Barta's bound for the XXZ model on a polyhedron of 8 quadrilaterals and 4 hexagons

For 18 spins 1/2, H = Σ (SᵢˣSⱼˣ + SᵢʸSⱼʸ + 0.5 SᵢᶻSⱼᶻ) over 28 bonds: the path 1–2–…–18, 1–12, 1–14, 2–7, 3–14, 4–15, 5–18, 6–9, 8–11, 10–17, 13–16, 15–18. Bound the lowest energy E with total Sᶻ = 0, and the step from E to the lowest energy with Sᶻ = 1.

Bounds are rounded outwards (lower ones down, upper ones up) unless marked “about”, and the stars' minima are rounded down. Errors and the step's range come from the printed bounds.

Rotating the sublattice {1,3,5,7,9,11,13,15,17} by π about z (Marshall) makes every exchange element −1/2, so E ≥ min Hψ/ψ for any ψ > 0 on the 48,620 configurations with 9 spins down. If a counts antiparallel bonds, ψ = 1 has Hψ/ψ = 3.5 − 0.75a. As a is at most 28 and averages 28×2×9×9/(18×17) = 252/17, −17.5 ≤ E ≤ −7.617.

Take ψ = tᵃ with t = 1.18. Exchanging an antiparallel bond's spins adds −½t^(the change in a) to the diagonal energy. The worst configuration at 11 of the 21 values of a:
a | configurations | down spins of the worst | Hψ/ψ
28 | 2 | {1,3,5,7,9,11,13,15,17} | −3.5 − ½(21t⁻⁴ + 6t⁻⁵ + t⁻⁶) ≥ −10.413
23 | 24 | {2,5,6,8,10,12,14,15,16} | −2.25 − ½(2t + 3 + t⁻¹ + 5t⁻² + 2t⁻³ + 10t⁻⁴) ≥ −10.337
21 | 204 | {2,5,7,9,10,12,14,15,16} | −1.75 − ½(2t + 6 + t⁻¹ + 7t⁻² + 2t⁻³ + 3t⁻⁴) ≥ −10.250
19 | 1280 | {1,2,4,5,6,8,10,13,16} | −1.25 − ½(t⁴ + 4t + 5 + 6t⁻² + 3t⁻⁴) ≥ −10.008
17 | 4136 | {1,4,6,7,10,11,14,15,16} | −0.75 − ½(t⁵ + 2t + 14) ≥ −10.074
15 | 7352 | {1,2,4,5,6,9,10,13,16} | −0.25 − ½(2t⁴ + 2t² + 4t + 7) ≥ −9.442
13 | 6344 | {3,4,5,6,9,10,12,13,16} | 0.25 − ½(3t⁴ + 2t³ + 2t² + 2t + 4) ≥ −8.874
11 | 2808 | {3,4,8,9,10,11,13,14,15} | 0.75 − ½(t⁵ + 5t⁴ + t³ + t² + t + 2) ≥ −8.349
9 | 624 | {2,3,4,7,8,13,14,15,16} | 1.25 − ½(t⁵ + 4t⁴ + t³ + 3t²) ≥ −6.682
7 | 104 | {1…9} | 1.75 − ½(t⁵ + 3t⁴ + t³ + t² + t) ≥ −4.410
5 | 4 | {1,2,6…12} | 2.25 − ½(t⁵ + 4t⁴) ≥ −2.772
The other values of a give at least −10.377, so E ≥ −10.413.

For comparison, a star of d bonds with Sᶻ = m has its lowest level at −Δ/4 − ½√((d+1)²/4 + (Δ² − 1)m²) if |m| ≤ (d − 1)/2, where Δ = 0.5 is the zz coupling. Its polarized states, at Δd/4, lie higher. H is the sum of the stars of 3 and 4 bonds around {1,3,5,7,9,11,13,15,17}, with the minima −0.125 − 4/4 and −0.125 − ½√(2.5² − 0.75×0.5²), so E ≥ −8×1.125 − 1.357 = −10.357.

The eigenvector certifies −9.08708 ≤ E ≤ −9.08707. Barta's and Rayleigh's bounds, each optimized, with parameters counted after symmetry and errors relative to that upper end:
  tᵃ (1 parameter, 0.1 s): −10.380 (14%) and −8.879 (2.3%)
  a factor per bond (10 parameters, 0.2 s): −10.030 (10%) and −8.898 (2.1%)
  + pairs at distance 2 (23 parameters, 0.3 s): −9.753 (7.3%) and −9.023 (0.71%)
  + all pairs (42 parameters, 1 s): −9.523 (4.8%) and −9.054 (0.36%)
Rayleigh's best t is about 1.274, and at its unrounded value Barta's bound is about −11.1.

With 8 spins down, such functions give [−9.287, −8.859]. So by them alone the step lies between −9.287 + 9.054 = −0.233 and −8.859 + 9.523 = 0.664, which doesn't even show its sign. That sector's eigenvector certifies [−8.88042, −8.88041], and the two eigenvectors narrow the difference to [0.20665, 0.20667].